Two equal rooms joined by one door

The hard box 0 < x < 20, 0 < y < 10 has a thin hard wall at x = 10, open for 2 < y < 5. Bound the lowest levels of the continuum −∇².

Bounds, including those on the lowest level's shift, are rounded outwards (lower ones down, upper ones up). Gaps and the shift come from the printed numbers.

Without the wall, the first levels are π²/80 = 0.1234 and π²/50 = 0.19739. With the door shut, the first is π²/50 = 0.19739. At energy E, the mode sin qy with q = mπ/10 has κ = √(q² − E), and with unit value at the wall and zero at both ends, its slope drops there by D = 2κ coth 10κ.

Weinstein's method lowers the levels by relaxing ψ = 0 on the wall to the single condition ∫gψ dy = 0. Take g = 1 on (0, 1.75), 8 on (1.75, 2), 12 on (5, 5.25) and 2 on (5.25, 10), so that G = ∫g sin qy dy = [1 + 7 cos(7q/4) − 8 cos(2q) + 12 cos(5q) − 10 cos(21q/4) − 2 cos(10q)]/q. At E = 0.181:

m | κ | D | G | G²/D ≤
1 | 0.2868867i | −2.0514 | 10.4435 | −53.16
2 | 0.46237 | 0.9249 | −3.847 | 16.01
3 | 0.8410 | 1.682 | 2.746 | 4.49
4 | 1.1824 | 2.365 | 3.061 | 3.97
5 | 1.512 | 3.024 | 5.322 | 9.37
6 | 1.8363 | 3.673 | −2.404 | 1.58
7 | 2.1576 | 4.315 | −2.308 | 1.24
8 | 2.477 | 4.954 | −0.687 | 0.10
9 | 2.795 | 5.590 | 1.647 | 0.49
10 | 3.1127 | 6.225 | −2.858 | 1.32

The later terms add at most 10.79, for a total of at most −3.8. A negative total means that the constraint removes the one level below E, so λ₁ ≥ 0.181. From above, let ψ solve −∇²ψ = Eψ in each room. Across the door it is piecewise linear, with 0 at the ends and 4 at 2.5, 6 at 3.5 and 5 at 4.5. Its transform is F = [−8 sin(2q) + 6 sin(5q/2) + 3 sin(7q/2) + 9 sin(9q/2) − 10 sin(5q)]/q². At E = 0.187:

m | κ | D | F | F²D ≤
1 | 0.29716i | −3.4624 | 11.1714 | −432.1
2 | 0.45583 | 0.9119 | 9.118 | 75.9
3 | 0.8374 | 1.675 | −2.087 | 7.3
4 | 1.180 | 2.360 | −8.135 | 156.2
5 | 1.510 | 3.020 | −4.053 | 49.7
6 | 1.8347 | 3.669 | 1.945 | 13.9
7 | 2.156 | 4.312 | 2.532 | 27.7
8 | 2.476 | 4.952 | 0.129 | 0.1
9 | 2.794 | 5.588 | −0.126 | 0.1
10 | 3.1117 | 6.223 | 1.216 | 9.3

The later terms add at most 58.7, for a total of at most −33.2. This has the sign of ∫|∇ψ|² − Eψ², so λ₁ ≤ 0.187. With several functions of each kind the sums become matrices, whose negative eigenvalues count the levels. The first row below starts afresh, with a constant g on each piece of wall and a single hat function in each door, and later rows subdivide these, most finely near the wall's tips. Levels that the first row already fixes to within 0.05% are left out.

functions g, ψ | λ₁ | λ₃ | λ₄ | λ₁'s gap/shift | time
2, 1 | 0.174 to 0.189 | 0.387 to 0.448 | 0.4905 to 0.4935 | 123% | 0.2 s
8, 5 | 0.1844 to 0.1858 | 0.4283 to 0.4340 | 0.4917 to 0.4928 | 11% | 0.2 s
15, 11 | 0.18501 to 0.18532 | 0.4306 to 0.4320 | 0.4925 to 0.4927 | 2.5% | 0.3 s
30, 23 | 0.185155 to 0.185184 | 0.4312 to 0.4314 | 0.4926 to 0.4927 | 0.24% | 0.4 s

The shift of λ₁ from the shut room is 0.01220 to 0.01224, and the table divides by the first. This shift is also the splitting from the lowest odd state, since that ignores the door.